An electron in a layer with a Coulomb-like wall potential, a magnetic field and a Robin wall: local-energy bounds

In effective atomic units, H = −½ d²/dz² − 0.5/z + 0.03125z² acts in the 1D continuum region 0 < z < 4, with ψ = 0 at z = 0 and ∂ψ/∂z = 0.25ψ at z = 4. A magnetic field B = 0.25 lies in the plane of the walls, and the momentum along them centres its parabola at z = 0. Bound E, the second level, from both sides.

Bounds are rounded outwards (lower ones down, upper ones up). Gaps come from the printed numbers.

Put z = 4x and write ψ = f(x). On 0 < x < 1,
  Hf = [−x f″ − (4 − 16x³)f]/(32x).
The boundary conditions are f(0) = 0 and f′(1) = f(1). Any such f with one simple node and a bounded local energy e = Hf/f is the second eigenfunction of H − e, with eigenvalue 0, so E lies between the extremes of e. The node is put at x = 5/9. For e to stay finite, f needs f″(0) = −4f′(0) and f″(5/9) = 0.

The simplest choice is f = 28375x − 56750x² − 33320x³ + 104958x⁴ − 47871x⁵ = x(5 − 9x)(5675 − 1135x − 8707x² + 5319x³). Then e = (21346 − 17888x + 17381x² − 4540x³ − 34828x⁴ + 21276x⁵)/(45400 − 9080x − 69656x² + 42552x³), which is least at x = 1 and greatest near x = 0.74, so 0.298 ≤ E ≤ 0.567.

Degree 7 allows:
  f = x(5 − 9x)(150 − 30x − 256x² + 163x³ + 44x⁴ − 39x⁵) = 750x − 1500x² − 1010x³ + 3119x⁴ − 1247x⁵ − 591x⁶ + 351x⁷,
  f′ = 750 − 3000x − 3030x² + 12476x³ − 6235x⁴ − 3546x⁵ + 2457x⁶,
  f″ = −3000 − 6060x + 37428x² − 24940x³ − 17730x⁴ + 14742x⁵,
  32x·Hf = 12060x² − 33388x³ + 24464x⁴ − 1282x⁵ − 28538x⁶ + 48500x⁷ − 19952x⁸ − 9456x⁹ + 5616x¹⁰,
  e = (1206 − 1168x + 344x² + 491x³ − 1970x⁴ + 1304x⁵ + 352x⁶ − 312x⁷)/(2400 − 480x − 4096x² + 2608x³ + 704x⁴ − 624x⁵).
Expand both polynomials in x^j(1 − x)^(7 − j):
j | numerator | denominator | ratio
0 | 1206 | 2400 | 0.5025
1 | 7274 | 16320 | 0.4457
2 | 18662 | 43424 | 0.4298
3 | 26901 | 58928 | 0.4565
4 | 22284 | 44576 | 0.4999
5 | 9586 | 19376 | 0.4947
6 | 2168 | 4736 | 0.4578
7 | 247 | 512 | 0.4824
The denominators are positive, so f has no other zero and e is a weighted mean of the ratios. Rows 2 and 0, rounded outwards, prove 0.4297 ≤ E ≤ 0.5025. Subdivision sharpens that to 0.4522 ≤ E ≤ 0.5025, with e least near x = 0.30.

The next level is Δ ≈ 1.14 higher. Polynomials that share a numerical solution's node, near x = 0.5508, are fitted to flatten e about its energy. Checked exactly, they give:
degree | lower | upper | gap/Δ | seconds
7 | 0.461 | 0.487 | 0.023 | 0.01
9 | 0.4692 | 0.4705 | 0.0011 | 0.02
11 | 0.469762 | 0.469806 | 3.9e-5 | 0.03
13 | 0.4697824 | 0.4697836 | 1.1e-6 | 0.04

At E ≈ 0.4698 the eigenfunction's series begins x − 2x² − 1.17x³ + 2.90x⁴ + 1.10x⁵, and f/750 begins x − 2x² − 1.35x³ + 4.16x⁴ − 1.66x⁵. The printed f of degree 7 has ⟨z⟩ ≈ 2.478, against 2.508 for the eigenfunction (both uncertified). Its bounds are 0.044 Δ apart, while its mean energy is only 1.3e-4 Δ below E (from unrounded values). With the node held at 5/9, the fit of degree 13 gives only 0.453 ≤ E ≤ 0.481, a gap of 0.025 Δ.

Local-energy bounds on the same level as the outer wall moves:
outer wall's z | lower | upper
2.8 | 0.8900 | 0.8901
3.6 | 0.5342 | 0.5343
4 | 0.4697 | 0.4698
5.2 | 0.5056 | 0.5057
Enlarging the cavity from 4 to 5.2 raises the level, which couldn't happen with ψ = 0 on that wall.